CO¹³⁺ at a bond length of 0.15 in a magnetic field of 100: a two-sided bound from Temple's inequality, and the terms that raise the lower bound

An electron moves around two fixed nuclei on the z axis: A, of charge 8, at z = −0.075, and B, of charge 6, at z = 0.075. Its distances are a from A, b from B and ρ from the axis. A magnetic field of strength 100 is parallel to z. In the symmetric gauge, and with spin left out, it adds 100²/8 times the squared distance from the axis. E is the lowest level with angular momentum 0 about the z axis. In atomic units, without the constant Coulomb energy between A and B,
  H = −∇²/2 + V, with V = −8/a − 6/b + 1250ρ².
The task is to bound E from both sides, without a basis set. Proved bounds are rounded outwards at each step, starting from unrounded values. The window and the final percentages come from the printed energies, and a number after “at most” is rounded up.

Use the prolate spheroidal coordinates λ = 20(a + b)/3 and μ = 20(a − b)/3, and let p = λ² − μ², so that λ ≥ 1, −1 ≤ μ ≤ 1 and V = 225(1 − μ²)(λ² − 1)/32 − 560λ/(3p) + 80μ/(3p). The lowest state is unique and has no nodes, so it is a function of λ and μ. With Δ = ∇²,
  |∇λ|² = 1600(λ² − 1)/(9p), |∇μ|² = 1600(1 − μ²)/(9p), ∇λ·∇μ = 0, Δλ = 3200λ/(9p), Δμ = −3200μ/(9p).

Let E₁ be the next level among states of this form, or the start of their continuum if there is none. On these states (H − E)(H − E₁) ≥ 0, as no level lies between. For a trial state with mean ⟨H⟩ < E₁ and variance σ² = ⟨H²⟩ − ⟨H⟩², that gives
  ⟨H⟩ − σ²/(E₁ − ⟨H⟩) ≤ E ≤ ⟨H⟩ (Temple's inequality).
E₁ may be replaced by a proved lower bound that is still above ⟨H⟩, but not by a variational estimate, which is too high. So first bound E₁ from below.

Share the kinetic energy between K = −κ∇²/2 − 8/a − 6/b and L = −η²∇²/2 + 1250ρ², with κ + η² = 1.
Take K first. Give the nuclei shares κ₁ and κ₂ of the kinetic energy, with κ₁ + κ₂ = κ. The two parts are hydrogen-like, with levels −32/(κ₁n²) and −18/(κ₂n²) for n ≥ 1. At the best split, these add up to −(8/n₁ + 6/n₂)²/(2κ). By Weyl's inequality, n₁ = n₂ = 1 bounds the lowest level, and n₁ = 2, n₂ = 1 the second. So its two lowest levels are at least K₀ = −98/κ and K₁ = −50/κ.
Now take L. This is an oscillator with frequencies 50η across the axis and 0 along it. Motion along the axis is free, so the spectrum is continuous from its lowest point. So its two lowest levels are at least L₀ = 50η and L₁ = 50η.
By Weyl's inequality, E₁ is at least K₁ + L₀ and at least K₀ + L₁. Scan η from 0 to 0.95 in steps of 0.05. Some of the results, including the best, are:
  η | K₁ + L₀ | K₀ + L₁
  0 | −50.0 | −98.0
  0.3 | −40.0 | −92.7
  0.6 | −48.2 | −123.2
  0.9 | −218.2 | −470.8
  0.35 | −39.5 | −94.2
The best is η = 0.35, which proves E₁ ≥ −39.5.

So use E₁ ≥ −39.5. Now take ψ = P exp(−S). For any function g,
  H(g exp(−S)) = (Wg + ∇S·∇g − Δg/2) exp(−S), with W = V + ΔS/2 − |∇S|²/2.
The variance is the mean square of Hψ/ψ − ⟨H⟩, the deviation of the local energy. Each round shows how much of it lies in a few regions, but chooses its term by scanning a fixed list of 22 terms for P and 5 for S, with S limited to three terms in all. A constant in a denominator is tried at two values, and the better is used. Terms are ranked by the lower bound that they give. The best term, one of the next four, the one with the lowest ⟨H⟩ and a few drawn at random are shortlisted and optimized more thoroughly, and the best of them is kept. A large variational calculation, which is no part of the proof, is done first to set the regions and the constants, to measure gains and to judge when to stop.
The tables below are only computed. Those of the shortlists use unrounded values, and leave out near-ties with the best. For each state that is kept, P is optimized again after S is rounded, and ⟨H⟩ and σ² are enclosed by quadrature with rigorous error bounds.

Start with S = 1.02λ + 0.2μ and P = 1.
Then ⟨H⟩ ≈ −52.05 and σ² ≤ 509. Temple's correction is at most 509/12.5 ≤ 40.8, which proves −92.9 ≤ E ≤ −52.0.

Round 1. Of five regions, which may overlap, those with the most variance are:
  region | probability | share of σ² | mean deviation there
  λ > 3.05 | 9% | 37% | 24
  μ < −0.9 | 5% | 12% | −32
  μ > 0.8 | 5% | 14% | −35
With S = αλ + βμ, some shortlisted terms for P have these values of ∇S·∇g − Δg/2:
  g = 1/(5 + λ − μ): (1600(λ + μ)/(5 + λ − μ)² + 1600α(1 − λ²)/(5 + λ − μ)² + 1600β(1 − μ²)/(5 + λ − μ)² + 1600(μ² − λ²)/(5 + λ − μ)³)/(9p)
With all the parameters optimized again for each shortlisted term:
  term | its coefficient | ⟨H⟩ | σ² | lower bound
  λμ² in S | −0.12 | −53.25 | 289 | −74.2
  1/(5 + λ − μ) in P | −12 | −52.28 | 443 | −86.9
  (1 − μ²)(λ² − 1) in S | 0.062 | −54.06 | 211 | −68.6
Keep (1 − μ²)(λ² − 1) in S. Rounded, S = 0.85λ + 0.23μ + 0.06(1 − μ²)(λ² − 1) and P = 1.
Then ⟨H⟩ ≈ −54.04 and σ² ≤ 212. Temple's correction is at most 212/14.5 ≤ 14.7, which proves −68.8 ≤ E ≤ −54.0.

Round 2. Of five regions, which may overlap, those with the most variance are:
  region | probability | share of σ² | mean deviation there
  a < 0.05 | 8% | 18% | −3
  b < 0.06 | 6% | 43% | −16
  μ > 0.8 | 6% | 41% | −20
With S = αλ + βμ + γ(1 − μ²)(λ² − 1), some shortlisted terms for P have these values of ∇S·∇g − Δg/2:
  g = λμ: (1600αμ(λ² − 1) + 1600βλ(1 − μ²))/(9p)
  g = μ²: (1600(3μ² − 1) + 3200β(μ − μ³) + 6400γ(λ² − 1)(μ⁴ − μ²))/(9p)
  g = μ⁴: (3200(5μ⁴ − 3μ²) + 6400β(μ³ − μ⁵) + 12800γ(λ² − 1)(μ⁶ − μ⁴))/(9p)
  g = λμ²: (1600λ(2μ² − 1) + 3200βλ(μ − μ³) + 3200γλ(λ² − 1)(μ⁴ − μ²) + 1600αμ²(λ² − 1))/(9p)
With all the parameters optimized again for each shortlisted term:
  term | its coefficient | ⟨H⟩ | σ² | lower bound
  λμ in P | −0.037 | −53.901 | 205 | −68.2
  μ² in P | 0.13 | −54.271 | 30.9 | −56.36
  μ⁴ in P | 0.068 | −54.258 | 87.7 | −60.20
  (1 − μ²)²(λ² − 1)² in P | −0.00069 | −54.072 | 202 | −67.9
  λμ² in P | 0.11 | −54.150 | 70.1 | −58.94
Keep μ² in P. Rounded, S = 0.8λ + 0.16μ + 0.07(1 − μ²)(λ² − 1) and P = 1 + 0.13μ².
Then ⟨H⟩ ≈ −54.256 and σ² ≤ 31.3. Temple's correction is at most 31.3/14.7 ≤ 2.13, which proves −56.39 ≤ E ≤ −54.25.

Round 3. Of five regions, which may overlap, those with the most variance are:
  region | probability | share of σ² | mean deviation there
  λ > 3.05 | 10% | 47% | 10
  μ < −0.9 | 8% | 13% | 5.3
  μ > 0.8 | 8% | 13% | 4.1
With S = αλ + βμ + γ(1 − μ²)(λ² − 1), some shortlisted terms for P have these values of ∇S·∇g − Δg/2:
  g = λ²μ²: (1600(μ² − λ²) + 3200α(λ³μ² − λμ²) + 3200β(λ²μ − λ²μ³))/(9p)
  g = μ/λ: (−1600μ(λ² − 1)/λ³ − 1600αμ(λ² − 1)/λ² + 1600β(1 − μ²)/λ + 6400γ(λ² − 1)(μ³ − μ)/λ + 3200μ/λ)/(9p)
With all the parameters optimized again for each shortlisted term:
  term | its coefficient | ⟨H⟩ | σ² | lower bound
  λμ² in P | −0.16 | −54.4546 | 3.76 | −54.706
  λ²μ² in P | −0.025 | −54.4212 | 10.5 | −55.126
  μ/λ in P | no gain (meaning under about 1% of what is left to gain)
Keep λμ² in P. Rounded, S = 0.67λ + 0.16μ + 0.102(1 − μ²)(λ² − 1) and P = 1 + 0.3μ² − 0.167λμ².
Then ⟨H⟩ ≈ −54.4535 and σ² ≤ 3.83. Temple's correction is at most 3.83/14.9 ≤ 0.258, which proves −54.712 ≤ E ≤ −54.453.

Round 4. Of five regions, which may overlap, those with the most variance are:
  region | probability | share of σ² | mean deviation there
  λ > 3.05 | 8% | 22% | 1.1
  μ < −0.9 | 7% | 14% | 0.6
  μ > 0.8 | 8% | 14% | 0.1
With S = αλ + βμ + γ(1 − μ²)(λ² − 1), some shortlisted terms for P have these values of ∇S·∇g − Δg/2:
  g = μ⁶: (4800(7μ⁶ − 5μ⁴) + 9600β(μ⁵ − μ⁷) + 19200γ(λ² − 1)(μ⁸ − μ⁶))/(9p)
  g = λ: (1600α(λ² − 1) − 1600λ + 3200γλ(1 − μ²)(λ² − 1))/(9p)
  g = μ³: (4800(2μ³ − μ) + 4800β(μ² − μ⁴) + 9600γ(λ² − 1)(μ⁵ − μ³))/(9p)
  g = μ⁵: (8000(3μ⁵ − 2μ³) + 8000β(μ⁴ − μ⁶) + 16000γ(λ² − 1)(μ⁷ − μ⁵))/(9p)
With all the parameters optimized again for each shortlisted term:
  term | its coefficient | ⟨H⟩ | σ² | lower bound
  μ⁶ in P | −0.0021 | −54.4552 | 3.64 | −54.699
  λ in P | −0.020 | −54.4535 | 3.62 | −54.695
  μ³ in P | 0.011 | −54.4607 | 2.61 | −54.635
  μ⁵ in P | 0.0061 | −54.4602 | 2.83 | −54.649
Keep μ³ in P. Rounded, S = 0.67λ + 0.176μ + 0.102(1 − μ²)(λ² − 1) and P = 1 + 0.3μ² − 0.166λμ² + 0.01μ³.
Then ⟨H⟩ ≈ −54.4609 and σ² ≤ 2.68. Temple's correction is at most 2.68/14.9 ≤ 0.180, which proves −54.641 ≤ E ≤ −54.460.

Round 5. Of five regions, which may overlap, those with the most variance are:
  region | probability | share of σ² | mean deviation there
  λ > 3.05 | 8% | 33% | 1.2
  μ < −0.9 | 7% | 18% | 0.2
  μ > 0.8 | 8% | 18% | 0.5
With S = αλ + βμ + γ(1 − μ²)(λ² − 1), some shortlisted terms for P have these values of ∇S·∇g − Δg/2:
  g = μ²/λ: (1600(4μ² − 1)/λ − 1600μ²(λ² − 1)/λ³ + 3200β(μ − μ³)/λ + 9600γ(λ² − 1)(μ⁴ − μ²)/λ − 1600αμ²(λ² − 1)/λ²)/(9p)
  g = (1 − μ²)(λ² − 1): (3200(μ² − λ²) − 3200α(λ − λ³ − λμ² + λ³μ²) + 3200β(μ − λ²μ − μ³ + λ²μ³) − 6400γ(λ² − μ² − λ⁴ + μ⁴ + λ⁴μ² − λ²μ⁴))/(9p)
With all the parameters optimized again for each shortlisted term:
  term | its coefficient | ⟨H⟩ | σ² | lower bound
  μ²/λ in P | −0.035 | −54.4622 | 1.90 | −54.589
  μ⁶ in P | −0.0011 | −54.4608 | 2.58 | −54.634
  (1 − μ²)(λ² − 1) in P | −0.013 | −54.4626 | 2.22 | −54.611
  μ/λ in P | 0.015 | −54.4638 | 2.34 | −54.620
Keep μ²/λ in P, although μ/λ in P gives a lower ⟨H⟩. Rounded, S = 0.68λ + 0.175μ + 0.099(1 − μ²)(λ² − 1) and P = 1 + 0.345μ² − 0.174λμ² + 0.01μ³ − 0.034μ²/λ.
Then ⟨H⟩ ≈ −54.4619 and σ² ≤ 1.94. Temple's correction is at most 1.94/14.9 ≤ 0.131, which proves −54.593 ≤ E ≤ −54.461.

Round 6. Of five regions, which may overlap, those with the most variance are:
  region | probability | share of σ² | mean deviation there
  λ > 3.05 | 8% | 46% | 0.9
  μ < −0.9 | 7% | 19% | 0.6
  μ > 0.8 | 8% | 16% | 1.0
With S = αλ + βμ + γ(1 − μ²)(λ² − 1), some shortlisted terms for P have these values of ∇S·∇g − Δg/2:
  g = λμ⁴: (4800λ(3μ⁴ − 2μ²) + 6400βλ(μ³ − μ⁵) + 9600γλ(λ² − 1)(μ⁶ − μ⁴) + 1600αμ⁴(λ² − 1))/(9p)
  g = 1/λ: (1600/λ³ + 1600α/λ² + 3200γ/λ − 1600α − 3200γλ − 3200γμ²/λ + 3200γλμ²)/(9p)
With all the parameters optimized again for each shortlisted term:
  term | its coefficient | ⟨H⟩ | σ² | lower bound
  λ(1 − μ²)(λ² − 1) in P | −0.0018 | −54.4660 | 1.19 | −54.545
  λμ⁴ in P | −0.0017 | −54.4622 | 1.87 | −54.587
  μ/λ in P | 0.0095 | −54.4644 | 1.77 | −54.583
  μ⁴ in P | no gain
  λμ in P | −0.0050 | −54.4652 | 1.74 | −54.582
  1/λ in P | no gain
Keep λ(1 − μ²)(λ² − 1) in P. Rounded, S = 0.71λ + 0.175μ + 0.085(1 − μ²)(λ² − 1) and P = 1 + 0.34μ² − 0.154λμ² + 0.01μ³ − 0.05μ²/λ − 0.002λ(1 − μ²)(λ² − 1).
Then ⟨H⟩ ≈ −54.46595 and σ² ≤ 1.22. Temple's correction is at most 1.22/14.9 ≤ 0.0819, which proves −54.5479 ≤ E ≤ −54.4659.
Only six rounds were planned, so stop here.

The window is 0.082 wide, at most 7.9×10⁻⁴ of the binding energy below the continuum at 50. The large variational calculation gives E ≈ −54.4726 and E₁ ≤ −1.6 (computed). So 92% of the window lies below E, and a better bound on E₁ could cut Temple's correction by at most 72%.